Effective mass along ∇x from the ground state's density, in a hexagonal lattice with space group P3̄

In the infinite continuum, H = −∇² + (∇²√ρ)/√ρ has ground state √ρ, where

ρ = 1 − 0.15 C₁ − 0.15 C₂
C₁ = cos(x + z) + cos(y − z) + cos(x − y − z)
C₂ = cos(2x − y + z) + cos(x − 2y − z) + cos(x + y − z)

The coordinates are the phases of the reciprocal basis vectors, in which ∇² = ∂x² + ∂x∂y + ∂y² + 0.25∂z². For small k along ∇x the lowest band is φ|k|². Bound φ = m/m*, which is also a mean-field condensate's superfluid fraction at this density.

Bounds and percentage ranges are rounded outwards (lower limits down, upper ones up). Percentages come from the printed numbers.

For periodic u, the state √ρ exp(iκ(x + u)) has energy κ²J, where J = ⟨ρ|∇(x + u)|²⟩ is a mean over the cell. The best u is exact to order κ², so φ = min J. Term by term, 0.1 ≤ ρ ≤ 1.9, so φ ≥ 0.1. By Cauchy–Schwarz, any conserved current also gives a lower bound. A uniform one gives φ ≥ 1/⟨1/ρ⟩ ≥ 0.91. At fixed x, ρ averages to 1, so no u(x) improves on φ ≤ 1.

Any u has a residual r = ∇·ρ∇(x + u), and correcting it would lower J by exactly ⟨r (−∇·ρ∇)⁻¹ r⟩. Replacing ρ there by its extremes puts the minimum between J − R/0.1 and J − R/1.9, where R = ⟨r (−∇²)⁻¹ r⟩. These 37 waves are needed, with −∇²f = tf:

wave | t | mean square
f₁ = sin(x + z) | 1.25 | 1/2
f₂ = sin(x − y − z) | 1.25 | 1/2
f₃ = sin(y − z) | 1.25 | 1/2
f₄ = sin(2x − y + z) | 3.25 | 1/2
f₅ = sin(x + y − z) | 3.25 | 1/2
f₆ = sin x | 1 | 1/2
f₇ = sin(x − y) | 1 | 1/2
f₈ = sin y | 1 | 1/2
f₉ = sin(x + 2z) | 2 | 1/2
f₁₀ = sin(x − 2z) | 2 | 1/2
f₁₁ = sin(x − y + 2z) | 2 | 1/2
f₁₂ = sin(y + 2z) | 2 | 1/2
f₁₃ = sin(y − 2z) | 2 | 1/2
f₁₄ = sin(2x − y) | 3 | 1/2
f₁₅ = sin(x + y) | 3 | 1/2
f₁₆ = sin(x − 2y) | 3 | 1/2
f₁₇ = sin 2x | 4 | 1/2
f₁₈ = sin(2x − y − 2z) | 4 | 1/2
f₁₉ = sin(2x − 2y) | 4 | 1/2
f₂₀ = sin(x + y + 2z) | 4 | 1/2
f₂₁ = sin(x − 2y + 2z) | 4 | 1/2
f₂₂ = sin 2y | 4 | 1/2
f₂₃ = sin(2x + 2z) | 5 | 1/2
f₂₄ = sin(2x − 2z) | 5 | 1/2
f₂₅ = sin(2x − 2y + 2z) | 5 | 1/2
f₂₆ = sin(2x − 2y − 2z) | 5 | 1/2
f₂₇ = sin(2y + 2z) | 5 | 1/2
f₂₈ = sin(3x − 2y) | 7 | 1/2
f₂₉ = sin(2x + y) | 7 | 1/2
f₃₀ = sin(3x − y + 2z) | 8 | 1/2
f₃₁ = sin(2x − 3y − 2z) | 8 | 1/2
f₃₂ = sin(x + 2y − 2z) | 8 | 1/2
f₃₃ = sin 3x | 9 | 1/2
f₃₄ = sin(3x − 3y) | 9 | 1/2
f₃₅ = sin 3y | 9 | 1/2
f₃₆ = sin(4x − 2y + 2z) | 13 | 1/2
f₃₇ = sin(2x + 2y − 2z) | 13 | 1/2

∇x·∇C₁ = −f₁ − 0.5 f₂ − 0.5 f₃ and ∇x·∇C₂ = −1.5 f₄ − 1.5 f₅. So u = 0 has r = 0.15 f₁ + 0.075 f₂ + 0.075 f₃ + 0.225 f₄ + 0.225 f₅ and R = 0.15²×(1/2)/1.25 + 0.075²×(1/2)/1.25 + 0.075²×(1/2)/1.25 + 0.225²×(1/2)/3.25 + 0.225²×(1/2)/3.25 ≈ 0.029077, giving 0.709 ≤ φ ≤ 0.985, which gains nothing from below. Next vary u in f₁, f₂, f₄ and f₅.

−∇·(C₁∇f₁) = (1/2) f₁₁ + (1/2) f₁₂ + (3/4) f₁₄ + (3/4) f₁₅ + (5/4) f₂₃
−∇·(C₂∇f₁) = (1/4) f₇ + (1/2) f₁₉ + (3/4) f₂₇ + (5/4) f₂₉ + (3/2) f₃₀
−∇·(C₁∇f₂) = (1/2) f₁₀ − (1/2) f₁₂ + (3/4) f₁₄ + (3/4) f₁₆ + (5/4) f₂₆
−∇·(C₂∇f₂) = −(1/4) f₈ − (1/2) f₂₂ + (3/4) f₂₄ + (5/4) f₂₈ + (3/2) f₃₁
−∇·(C₁∇f₄) = (3/4) f₇ + f₉ + (3/2) f₁₇ + (7/4) f₂₅ + (9/4) f₂₈ + (5/2) f₃₀
−∇·(C₂∇f₄) = f₂₀ + f₂₁ + (9/4) f₃₃ + (9/4) f₃₄ + (13/4) f₃₆
−∇·(C₁∇f₅) = (3/4) f₆ + f₁₃ + (3/2) f₂₂ + (7/4) f₂₄ + (9/4) f₂₉ + (5/2) f₃₂
−∇·(C₂∇f₅) = f₁₈ − f₂₁ + (9/4) f₃₃ + (9/4) f₃₅ + (13/4) f₃₇

With coefficients c₁, c₂, c₄ and c₅, J = 1 − 0.15 c₁ − 0.075 c₂ − 0.225 c₄ − 0.225 c₅ + 0.625 c₁² + 0.625 c₂² + 1.625 c₄² + 1.625 c₅². Near its minimum, u = 0.12 f₁ + 0.06 f₂ + 0.07 f₄ + 0.07 f₅ has J ≈ 0.9732 and
r = 0.075 f₃ − 0.0025 f₄ − 0.0025 f₅ + 0.007875 f₆ + 0.012375 f₇ − 0.00225 f₈ + 0.0105 f₉ + 0.0045 f₁₀ + 0.009 f₁₁ + 0.0045 f₁₂ + 0.0105 f₁₃ + 0.02025 f₁₄ + 0.0135 f₁₅ + 0.00675 f₁₆ + 0.01575 f₁₇ + 0.0105 f₁₈ + 0.009 f₁₉ + 0.0105 f₂₀ + 0.01125 f₂₂ + 0.0225 f₂₃ + 0.025125 f₂₄ + 0.018375 f₂₅ + 0.01125 f₂₆ + 0.0135 f₂₇ + 0.034875 f₂₈ + 0.046125 f₂₉ + 0.05325 f₃₀ + 0.0135 f₃₁ + 0.02625 f₃₂ + 0.04725 f₃₃ + 0.023625 f₃₄ + 0.023625 f₃₅ + 0.034125 f₃₆ + 0.034125 f₃₇.
Then R ≈ 0.00356 (its largest parts being 63% from f₃, 5.0% from f₃₀ and 4.3% from f₂₉), so 0.937 ≤ φ ≤ 0.972. The best u has the symmetry of ∇x·∇ρ, and all such waves up to a cutoff give:

symmetrized waves in u | J ≤ | φ ≥ | φ ≤ | width/(1 − φ) | time
33 with t ≤ 3.25 | 0.971 | 0.959 | 0.970 | 36% | 5 ms
74 with t ≤ 6.25 | 0.9703 | 0.9615 | 0.9699 | 27% | 2 ms
168 with t ≤ 10.25 | 0.9695 | 0.9676 | 0.9694 | 5.8% | 8 ms
298 with t ≤ 15.25 | 0.96925 | 0.96880 | 0.96923 | 1.4% | 9 ms

So 1.03174 ≤ m*/m ≤ 1.03221. The table's percentages take 1 − φ as 0.03077. Second order in ρ − 1 gives 1 − 0.029077, which is provably too high, by 5.5% to 6.9% of 1 − φ. Along ∇z, φ lies in [0.9902, 0.9903], so that direction is lighter.

Changing the modulation gives:

ρ | second order | certified φ
1 − 0.075 C₁ − 0.075 C₂ | 0.9927 | [0.9926, 0.9927]
1 − 0.15 C₂ | 0.9844 | [0.9841, 0.9842]
1 − 0.15 C₁ | 0.9865 | [0.9862, 0.9863]